Is there a gap in a qubit chain with the moves 001 ↔ 110, 010 ↔ 101 and 011 ↔ 111?

Each site of an infinite chain has the states |0⟩, |1⟩, and H = Σhᵢ, where hᵢ acts on 3 consecutive sites as P₁ + P₂ + 2P₃, with orthogonal projectors on
P₁: 2|001⟩ + |110⟩
P₂: |010⟩ − 2|101⟩
P₃: |011⟩ − 2|111⟩
Bound Δ, the infimum of the positive spectrum over all finite defects and domain walls between zero-energy states.

All bounds are rounded outwards (lower ones down, upper ones up). The percentage width comes from the printed bounds, as does the percentage after “at least”, which is rounded down.

Up to period 3, the repeating pattern on which no term acts is 0.

Upper bounds. H maps a finite defect in such patterns only to other shapes and positions of it, and any positive level among these is at least Δ (z is the Bloch phase per step, tried at ±1). A search of hundreds of defects for low levels gave this example:
- …000 11011101 000… reaches more than 1000 shapes. Keeping 3, 10, 40, 200, 1000 of them, always adding the narrowest neighbour (widths up to 8, 8, 8, 9, 11), and minimizing ⟨H²⟩/⟨H⟩, which ignores zero modes, gives Δ ≤ 3.91, 0.571, 0.491, 0.4786, 0.4782, the last at z = 1.

On 4 sites, h₁+h₂ splits the strings on which it acts into connected classes:
0001 0110 1001 1110: [[4,2,0,0], [2,3,0,−4], [0,0,4,2], [0,−4,2,9]]/5, characteristic polynomial x(x − 1)(5x² − 15x + 8), eigenvalues 0, (15 − √65)/10, 1, (15 + √65)/10
the 10 strings connected to 0010: characteristic polynomial x(625x⁴ − 3125x³ + 5225x² − 3375x + 682)(625x⁵ − 4375x⁴ + 9475x³ − 7825x² + 2072x − 4), eigenvalues 0, 0.00194, 0.373, 0.510, 0.867, …

On 5 sites, h₁+h₂+h₃ has these classes:
the 30 strings connected to 00001: eigenvalues 0.00222, 0.00570, 0.0169, 0.314, …

A short certificate, checked exactly, is M = 0.05{h₁,h₂} + 0.15{h₂,h₃} + 0.32{h₃,h₄} + 0.48{h₄,h₅} + 0.17{h₁,h₃} + 0.23{h₂,h₄} + 0.6{h₃,h₅} + 0.2{h₁,h₄} + 0.8{h₂,h₅} + {h₁,h₅} + ΣᵢΣ_P aᵢ(P) g(P) Pᵢ ≥ 0, where h = Σg(P) P:
projector | g | a₁, a₂, a₃, a₄, a₅ | g − Σa
P₁ | 1 | 0.07, 0.1, 0.3, 0.09, 0.25 | 0.19
P₂ | 1 | 0.1, 0.1, 0.4, 0.2, 0.01 | 0.19
P₃ | 2 | 0.15, 0.4, 0.8, 0.6, −0.14 | 0.19
The anticommutators have total weight 1 at each distance up to 4, as in H², and farther terms commute and have products ≥ 0. So the translates of M add up to at most H² − 0.19H, and Δ ≥ 0.19.

Lower bounds. Let εₘ be the least nonzero level of m consecutive terms with open ends. Terms more than 2 apart commute, so their products are ≥ 0, and ‖h‖ ≤ 2. Squaring the block and adding its translates, as Knabe did, then gives Δ ≥ (mεₘ − 2² × 2)/(m − 2), which no length below makes positive. More flexibly, a semidefinite program makes Σᵢⱼhᵢhⱼ/(m − |i − j|) − γΣhᵢ/m + Y⊗1 − 1⊗Y ≥ 0 on the block, where Y acts on the excited states of m − 1 terms, within each class of strings that they connect. Over all translates Y cancels and only distant products are missing, so H² ≥ γH and Δ ≥ γ.
m | largest matrix | εₘ ≥ | in the class of | unknowns in Y | γ | seconds
3 | 30 | 0.00221 | 00001 | 51 | fails (≈ −0.69) | 0.01
4 | 62 | 0.00333 | 000001 | 465 | 0.327 | 0.09
5 | 126 | 0.00341 | 0000001 | 1953 | 0.466 | 2
6 | 254 | 0.00342 | 00000001 | 8001 | 0.4754 | 77

What mattered at m = 5. Each version of that inequality is limited by a worst block state (uncertified), whose products at distance 0, 1, … add up to about the best γ, in units of its energy. With Y = 0 it has 29, 8, 59, 4, <1% of its energy on successive terms, whereas Y forces equal shares.
version | % of its energy in the leading parts of h | products by distance | γ
Y = 0 | P₂: 68, P₃: 28, P₁: 4 | 1.283, −0.256, −1.810, 0.121, 0.007 | none
no products beyond distance 2 | P₁: 71, P₂: 20, P₃: 9 | 1.094, −0.227, −0.638 | 0.229
full | P₁: 87, P₃: 7, P₂: 6 | 1.070, −0.061, −0.648, 0.069, 0.037 | 0.466

So 0.4754 ≤ Δ ≤ 0.4782, a width of 0.59% of the upper bound. The level ε₆ ≤ 0.00343, with 33, 38, 9, 19, 1, <1% of its energy on successive terms, lies at least 99% below Δ: the ends put it inside the bulk gap.